Model of an ion on its first red and second blue sidebands with a Stark term: fifth level of a sector

A doublet (σz = ±1, σ₊ = σ₋† = |↑⟩⟨↓|) couples to an untruncated oscillator a. In units of a's quantum,
H = a†a + 1.5σz − 0.25σz a†a + 0.4(aσ₊ + a†σ₋) + 0.4(a†²σ₊ + a²σ₋).
Enclose the fifth-lowest eigenvalue E among the states that H connects to |0,↓⟩ (no quanta).

Bounds are rounded outwards (lower ones down, upper ones up). Gaps come from the printed numbers.

aσ₊ annihilates |0,↓⟩, and a†²σ₊ and a†σ₋ alternately generate |0,↓⟩, |2,↑⟩, |3,↓⟩, |5,↑⟩, |6,↓⟩, …. In this chain d(n) = ⟨n|H|n⟩ and β(n) = ⟨n−1|H|n⟩², counting sites from 0.
|3j,↓⟩: d(2j) = 3j − 1.5 + 0.25(3j) = 3.75j − 1.5, β(2j) = 0.16(3j).
|3j+2,↑⟩: d(2j+1) = (3j+2) + 1.5 − 0.25(3j+2) = 2.25j + 3, β(2j+1) = 0.16(3j+2)(3j+1).
Thus d = −1.5, 3, 2.25, 5.25, 6, 7.5, 9.75, 9.75, … and β = 0, 0.32, 0.48, 3.2, 0.96, 8.96, 1.44, 17.6, ….

For any weight q > 0, a link can lower the energy by at most qψ(n)² + (β/q)ψ(n−1)², by a completed square. So H ≥ diag R, with R(n) = d(n) − q(n) − β(n+1)/q(n+1) and q(0) = 0. For the tail, q(2j) = 0.25(3j) and q(2j+1) = 0.4(3j+2) give
R(2j) = 3.75j − 1.5 − 0.25(3j) − 0.4(3j+1) = 1.8j − 1.9,
R(2j+1) = 2.25j + 3 − 0.4(3j+2) − 0.64 = 1.05j + 1.56.
Beyond site 12, R(n) ≥ R(13) = 7.86 ≥ x = 5.274, so there the pivots of H − x, eliminated inwards by p(n) = d(n) − x − β(n+1)/p(n+1), are at least q(n). From q(13) = 8, rounding down:
p(12): 15.726 − 60.8/8 → 8.126
p(11): 8.976 − 2.88/8.126 → 8.621
p(10): 11.976 − 43.52/8.621 → 6.927
p(9): 6.726 − 2.4/6.927 → 6.379
p(8): 8.226 − 29.12/6.379 → 3.661
p(7): 4.476 − 1.92/3.661 → 3.951
p(6): 4.476 − 17.6/3.951 → 0.021
p(5): 2.226 − 1.44/0.021 → −66.346
p(4): 0.726 + 8.96/66.346 → 0.861
p(3): −0.024 − 0.96/0.861 → −1.139
p(2): −3.024 + 3.2/1.139 → −0.215
p(1): −2.274 + 0.48/0.215 → −0.042
p(0): −6.774 + 0.32/0.042 → 0.845
With four negative pivots, Sylvester's law of inertia allows at most four levels below x, so E ≥ 5.274.

Cutting the chain after site 12 can only raise each level (Ritz). At x = 5.276, rounding up:
p(12): 15.724 → 15.724
p(11): 8.974 − 2.88/15.724 → 8.791
p(10): 11.974 − 43.52/8.791 → 7.024
p(9): 6.724 − 2.4/7.024 → 6.383
p(8): 8.224 − 29.12/6.383 → 3.662
p(7): 4.474 − 1.92/3.662 → 3.95
p(6): 4.474 − 17.6/3.95 → 0.019
p(5): 2.224 − 1.44/0.019 → −73.565
p(4): 0.724 + 8.96/73.565 → 0.846
p(3): −0.026 − 0.96/0.846 → −1.16
p(2): −3.026 + 3.2/1.16 → −0.267
p(1): −2.276 + 0.48/0.267 → −0.478
p(0): −6.776 + 0.32/0.478 → −6.106
Five are negative, so E < 5.276.

Likewise, with more digits and enough sites to converge, for levels 1 to 6:
level | uncoupled | lower | upper
1 | −1.5 | −1.5723 | −1.5722
2 | 2.25 | 1.1631 | 1.1632
3 | 3 | 3.1395 | 3.1396
4 | 5.25 | 3.4800 | 3.4801
5 | 6 | 5.2745 | 5.2746
6 | 7.5 | 6.2485 | 6.2486
Levels 3 and 4 stay at least 0.340 apart.

Levels 4 to 6 have the mean spacing D ≈ 1.38. Each row is a separate certificate, whose pivots keep more digits than the worked ones.
last site kept | lower (pivots) | upper (chain cut there) | gap/D | time
4 | 3.50 (tail) | 6.96 | 2.5 | 3 ms
5 | 3.50 (tail) | 6.23 | 2.0 | 3 ms
7 | 5.22 | 5.51 | 0.21 | 4 ms
10 | 5.2707 | 5.2804 | 0.0070 | 4 ms
12 | 5.27443 | 5.27464 | 1.5e-4 | 4 ms
15 | 5.274521267 | 5.274521363 | 7.0e-8 | 4 ms
(tail): set by the least R further out.

The uncertified eigenvector's largest weights are 41.3% on |11,↑⟩, 36.6% on |9,↓⟩ and 5.9% on |12,↓⟩, with ⟨a†a⟩ ≈ 9.79 and ⟨σz⟩ ≈ 0.001.